Testing seven moments of three qubits

X, Y, Z are Pauli matrices. Does any state have these means?
  (a) ⟨X₁⟩ = −0.1, ⟨X₂⟩ = −0.8, ⟨Z₂⟩ = 0.3, ⟨X₁X₂⟩ = −0.1, ⟨X₁Z₂⟩ = −0.3, ⟨X₁X₂Z₃⟩ = 0.9, ⟨X₁Z₂Z₃⟩ = −0.3
  (b) ⟨X₁⟩ = −0.4, ⟨X₂⟩ = −0.2, ⟨Z₂⟩ = 0.8, ⟨X₁X₂⟩ = −0.7, ⟨X₁Z₂⟩ = −0.4, ⟨X₁X₂Z₃⟩ = 0.3, ⟨X₁Z₂Z₃⟩ = 0.4
  (c) ⟨X₁⟩ = −0.1, ⟨X₂⟩ = 0.8, ⟨Z₂⟩ = −0.3, ⟨X₁X₂⟩ = −0.1, ⟨X₁Z₂⟩ = −0.1, ⟨X₁X₂Z₃⟩ = −0.5, ⟨X₁Z₂Z₃⟩ = −0.3
  (d) ⟨X₁⟩ = 0.1, ⟨X₂⟩ = −0.5, ⟨Z₂⟩ = 0.1, ⟨X₁X₂⟩ = −0.1, ⟨X₁Z₂⟩ = −0.9, ⟨X₁X₂Z₃⟩ = 0.5, ⟨X₁Z₂Z₃⟩ = 0

(a) For A = x₁·iX₁Y₂ + x₂·Z₃ + x₃·X₁Z₃ + x₄·X₂Z₃ + x₅·Z₂Z₃ with real x, every state has ⟨A†A⟩ = xᵀMx ≥ 0. Here Mᵢⱼ is the real part of ⟨Oᵢ†Oⱼ⟩, for the operators O in A:
  M₁₁ = 1; M₁₂ = 0; M₁₃ = 0; M₁₄ = −⟨X₁Z₂Z₃⟩; M₁₅ = ⟨X₁X₂Z₃⟩
  M₂₂ = 1; M₂₃ = ⟨X₁⟩; M₂₄ = ⟨X₂⟩; M₂₅ = ⟨Z₂⟩
  M₃₃ = 1; M₃₄ = ⟨X₁X₂⟩; M₃₅ = ⟨X₁Z₂⟩
  M₄₄ = 1; M₄₅ = 0
  M₅₅ = 1
With the given numbers, M = [[1, 0, 0, 0.3, 0.9], [0, 1, −0.1, −0.8, 0.3], [0, −0.1, 1, −0.1, −0.3], [0.3, −0.8, −0.1, 1, 0], [0.9, 0.3, −0.3, 0, 1]]. No principal 2 × 2 minor is negative. Completing squares,
  10xᵀMx = (1/10)(10x₁ + 3x₄ + 9x₅)² + (1/10)(10x₂ − x₃ − 8x₄ + 3x₅)² + (1/30)(−6x₃ + 9x₄ − x₅)² + (29/30)(−3x₃ + x₅)².

No square has a negative coefficient, which proves nothing by itself. But the means are those of 2|↑↑↑⟩ + |↑↑↓⟩ − |↑↓↑⟩ − 2|↑↓↓⟩ − 2|↓↑↑⟩ + 2|↓↑↓⟩ + |↓↓↑⟩ − |↓↓↓⟩ (with Z = 1 on ↑), of squared norm 20.

(b) With the given numbers, M = [[1, 0, 0, −0.4, 0.3], [0, 1, −0.4, −0.2, 0.8], [0, −0.4, 1, −0.7, −0.4], [−0.4, −0.2, −0.7, 1, 0], [0.3, 0.8, −0.4, 0, 1]]. Completing squares,
  10xᵀMx = (1/10)(10x₁ − 4x₄ + 3x₅)² + (2/5)(5x₂ − 2x₃ − x₄ + 4x₅)² + (1/270)(−8x₃ + 28x₄ + 27x₅)² + (1/92880)(−941x₃ + 688x₄)² − (943/688)x₃².

The squared forms are independent, so a negative coefficient makes xᵀMx negative for some x, and no state has these means. For example, A = iX₁Y₂ + 2Z₃ + 2X₁Z₃ + 2X₂Z₃ − Z₂Z₃ demands 14 − 4⟨X₁Z₂Z₃⟩ − 2⟨X₁X₂Z₃⟩ + 8⟨X₁⟩ + 8⟨X₂⟩ − 4⟨Z₂⟩ + 8⟨X₁X₂⟩ − 4⟨X₁Z₂⟩ ≥ 0, but 14 − 4·0.4 − 2·0.3 + 8·(−0.4) + 8·(−0.2) − 4·0.8 + 8·(−0.7) − 4·(−0.4) = −0.2.

(c) With the given numbers, M = [[1, 0, 0, 0.3, −0.5], [0, 1, −0.1, 0.8, −0.3], [0, −0.1, 1, −0.1, −0.1], [0.3, 0.8, −0.1, 1, 0], [−0.5, −0.3, −0.1, 0, 1]]. Completing squares,
  10xᵀMx = (1/10)(10x₁ + 3x₄ − 5x₅)² + (1/10)(10x₂ − x₃ + 8x₄ − 3x₅)² + (1/270)(−2x₃ + 27x₄ + 39x₅)² + (1/7830)(−91x₃ + 87x₅)² + (256/29)x₃².

The means pass, and are those of |↑↑↑⟩ − |↑↑↓⟩ − 2|↑↓↓⟩ − 2|↓↑↑⟩ − |↓↑↓⟩ − 3|↓↓↑⟩, of squared norm 20.

(d) With the given numbers, M = [[1, 0, 0, 0, 0.5], [0, 1, 0.1, −0.5, 0.1], [0, 0.1, 1, −0.1, −0.9], [0, −0.5, −0.1, 1, 0], [0.5, 0.1, −0.9, 0, 1]]. Completing squares,
  10xᵀMx = (5/2)(2x₁ + x₅)² + (1/10)(−5x₂ − x₃ + 10x₄)² + (1/30)(15x₂ + x₃ + 2x₅)² + (17/390)(−16x₃ + 13x₅)² − (84/65)x₃².

No state has these means: A = iX₁Y₂ − 2X₁Z₃ − 2Z₂Z₃ demands 9 − 4⟨X₁X₂Z₃⟩ + 8⟨X₁Z₂⟩ ≥ 0, but 9 − 4·0.5 + 8·(−0.9) = −0.2.